Three lower bounds compared for a sum of exponentials

(a) A particle in three dimensions has H = −∇² + V with V = −12e^(−r) − e^(−3r) (ħ²/2m = 1). E₀ is its lowest energy. Bound E₀ by a solvable potential, by a factorization and by Temple's inequality.
(b) As in (a), with V = −12e^(−r) − 10e^(−3r).

Bounds are rounded outwards (lower ones down, upper ones up), and energy variances are rounded up. Gaps, percentages and ratios of misses come from the rounded numbers as printed.

(a) The ground state has no node, so work among s states. On u = rψ, with u(0) = 0, H acts as −u″ + Vu. Put z = 1 − e^(−r) ∈ (0, 1), so that z′ = 1 − z and V = −13 + 15z − 3z² + z³.

The Hulthén potential V₀ = −3/z has levels eₙ = −(3 + (n + 1)²)²/(2n + 2)² while (n + 1)² < 3, and a continuum from −3. Since
  z(V − V₀ + 1/6) = 3 − 77z/6 + 15z² − 3z³ + z⁴ = (z − 1/2)²[(z − 1)² + 29/3] + (25/12)(z − 2/5)² ≥ 0
min–max gives E₀ ≥ −4 − 1/6 = −25/6.

For real W(r), integrating ‖u′ + Wu‖² by parts gives H = A†A + U, with A = d/dr + W and U = V + W′ − W² (it is enough to treat u that vanish near r = 0). As A†A ≥ 0, E₀ ≥ inf U, and a number lies under U if the difference can be written with no negative term. With W = a/z + bz + kz², U = −(a² + a)/z² + a/z − 2ab + b − 13 + (−2ak − b + 2k + 15)z − (b² + 2k + 3)z² + (1 − 2bk)z³ − k²z⁴, and inf U is largest near a = −0.882, b = 4.07 and k = −1.58. For W = −7/(8z) + 4z − 3z²/2,
  W′ = 7/(8z²) − 7/(8z) + 4 − 7z + 3z² and W² = 49/(64z²) − 7 + 21z/8 + 16z² − 12z³ + 9z⁴/4
  U = 7/(64z²) − 7/(8z) − 2 + 43z/8 − 16z² + 13z³ − 9z⁴/4
  z²(U + 129/40) = 7/64 − 7z/8 + 49z²/40 + 43z³/8 − 16z⁴ + 13z⁵ − 9z⁶/4 = (z − 1/4)²[(z − 3/4)²[z(17/2 − 9z/4) + 3/32] + 4(z − 5/8)² + 213/34304 + z/32] + (20449/343040)(z − 105/286)² ≥ 0
so E₀ ≥ −129/40 > −3.23.

Let E₁ be the bottom of the rest of the spectrum in this sector. The Hulthén potential V₀ = −7/z has levels eₙ = −(7 + (n + 1)²)²/(2n + 2)² while (n + 1)² < 7, and a continuum from −7. Since
  z(V − V₀ − 25/4) = 7 − 77z/4 + 15z² − 3z³ + z⁴ = (z − 3/4)²[(z − 3/4)² + 93/8] + (37/256 − z/8) ≥ 0
min–max gives E₁ ≥ −121/16 + 25/4 = −21/16 > −4/3. If E₁ ≥ ρ, then (H − E₀)(H − ρ) ≥ 0, so a state of mean energy η < ρ and variance σ² gives Temple's bounds η − σ²/(ρ − η) ≤ E₀ ≤ η.

For u = φ = z e^(−r/2), (H + 61/4)u = (2/z + 15z − 3z² + z³)φ. Averaging over the normalized φ², ⟨zⁿ⁺¹⟩/⟨zⁿ⟩ = (n + 3)/(n + 4), so ⟨1/z²⟩ = 3, ⟨1/z⟩ = 3/2, ⟨z⟩ = 3/4, ⟨z²⟩ = 3/5, ⟨z³⟩ = 1/2, ⟨z⁴⟩ = 3/7, ⟨z⁵⟩ = 3/8 and ⟨z⁶⟩ = 1/3. Then
  (u, (H + 61/4)u) = ⟨2/z + 15z − 3z² + z³⟩ = 3 + 45/4 − 9/5 + 1/2 = 259/20
  ‖(H + 61/4)u‖² = ⟨4/z² + 60 − 12z + 229z² − 90z³ + 39z⁴ − 6z⁵ + z⁶⟩ = 12 + 60 − 9 + 687/5 − 45 + 117/7 − 9/4 + 1/3 = 71483/420
so η = −61/4 + 259/20 = −23/10 and σ² = 71483/420 − (259/20)² < 2.5. Thus E₀ ≥ −23/10 − 2.5/(−4/3 + 23/10) = −1417/290 > −4.89.

So −3.23 ≤ E₀ ≤ −2.30, a gap of 30% of the binding energy. Numerically (uncertified) E₀ ≈ −3.088. On the same scale the lower bounds −4.17, −3.23 and −4.89 miss it by 35%, 4.6% and 58%, and the upper by 26%. Here the factorization comes 1.082/0.142 ≈ 7.6 times closer than the solvable potential.

(b) Put z = 1 − e^(−r) ∈ (0, 1), so that z′ = 1 − z and V = −22 + 42z − 30z² + 10z³.

The Hulthén potential V₀ = −4/z has levels eₙ = −(4 + (n + 1)²)²/(2n + 2)² while (n + 1)² < 4, and a continuum from −4. Since
  z(V − V₀ − 3/5) = 4 − 113z/5 + 42z² − 30z³ + 10z⁴ = 10(z² − 3z/2 + 9/20)² + (21/2)(z − 13/30)² + 1/300 ≥ 0
min–max gives E₀ ≥ −25/4 + 3/5 = −113/20.

With W = a/z + bz + kz², U = −(a² + a)/z² + a/z − 2ab + b − 22 + (−2ak − b + 2k + 42)z − (b² + 2k + 30)z² + (10 − 2bk)z³ − k²z⁴, and inf U is largest near a = −0.874, b = 6.05 and k = −3.69. For W = −7/(8z) + 6z − 7z²/2,
  W′ = 7/(8z²) − 7/(8z) + 6 − 13z + 7z² and W² = 49/(64z²) − 21/2 + 49z/8 + 36z² − 42z³ + 49z⁴/4
  U = 7/(64z²) − 7/(8z) − 11/2 + 183z/8 − 59z² + 52z³ − 49z⁴/4
  z²(U + 114/25) = 7/64 − 7z/8 − 47z²/50 + 183z³/8 − 59z⁴ + 52z⁵ − 49z⁶/4 = (z − 1/5)²[z(z − 13/20)²(1247/40 − 49z/4) + (9653/1600)(z − 2/3)² + (263/18000 − 41z/9600)] + (307/200000 − 19z/12500) ≥ 0
so E₀ ≥ −114/25 = −4.56.

The Hulthén potential V₀ = −7/z has levels eₙ = −(7 + (n + 1)²)²/(2n + 2)² while (n + 1)² < 7, and a continuum from −7. Since
  z(V − V₀ − 6) = 7 − 28z + 42z² − 30z³ + 10z⁴ = 10(z² − 3z/2 + 1/2)² + (19/2)(z − 13/19)² + 1/19 ≥ 0
min–max gives E₁ ≥ −121/16 + 6 = −25/16 > −5/3.

For u = φ = z e^(−r), (H + 26)u = (3/z + 42z − 30z² + 10z³)φ. Averaging over the normalized φ², ⟨zⁿ⁺¹⟩/⟨zⁿ⟩ = (n + 3)/(n + 5), so ⟨1/z²⟩ = 6, ⟨1/z⟩ = 2, ⟨z⟩ = 3/5, ⟨z²⟩ = 2/5, ⟨z³⟩ = 2/7, ⟨z⁴⟩ = 3/14, ⟨z⁵⟩ = 1/6 and ⟨z⁶⟩ = 2/15. Then
  (u, (H + 26)u) = ⟨3/z + 42z − 30z² + 10z³⟩ = 6 + 126/5 − 12 + 20/7 = 772/35
  ‖(H + 26)u‖² = ⟨9/z² + 252 − 180z + 1824z² − 2520z³ + 1740z⁴ − 600z⁵ + 100z⁶⟩ = 54 + 252 − 108 + 3648/5 − 720 + 2610/7 − 100 + 40/3 = 51848/105
so η = −26 + 772/35 = −138/35 and σ² = 51848/105 − (772/35)² < 7.28. Thus E₀ ≥ −138/35 − 7.28/(−5/3 + 138/35) = −59736/8365 > −7.15.

So −4.56 ≤ E₀ ≤ −3.94, a gap of 14% of the binding energy. Numerically (uncertified) E₀ ≈ −4.295. On the same scale the lower bounds −5.65, −4.56 and −7.15 miss it by 32%, 6.2% and 66%, and the upper by 8.3%. Here the factorization comes 1.355/0.265 ≈ 5.1 times closer than the solvable potential.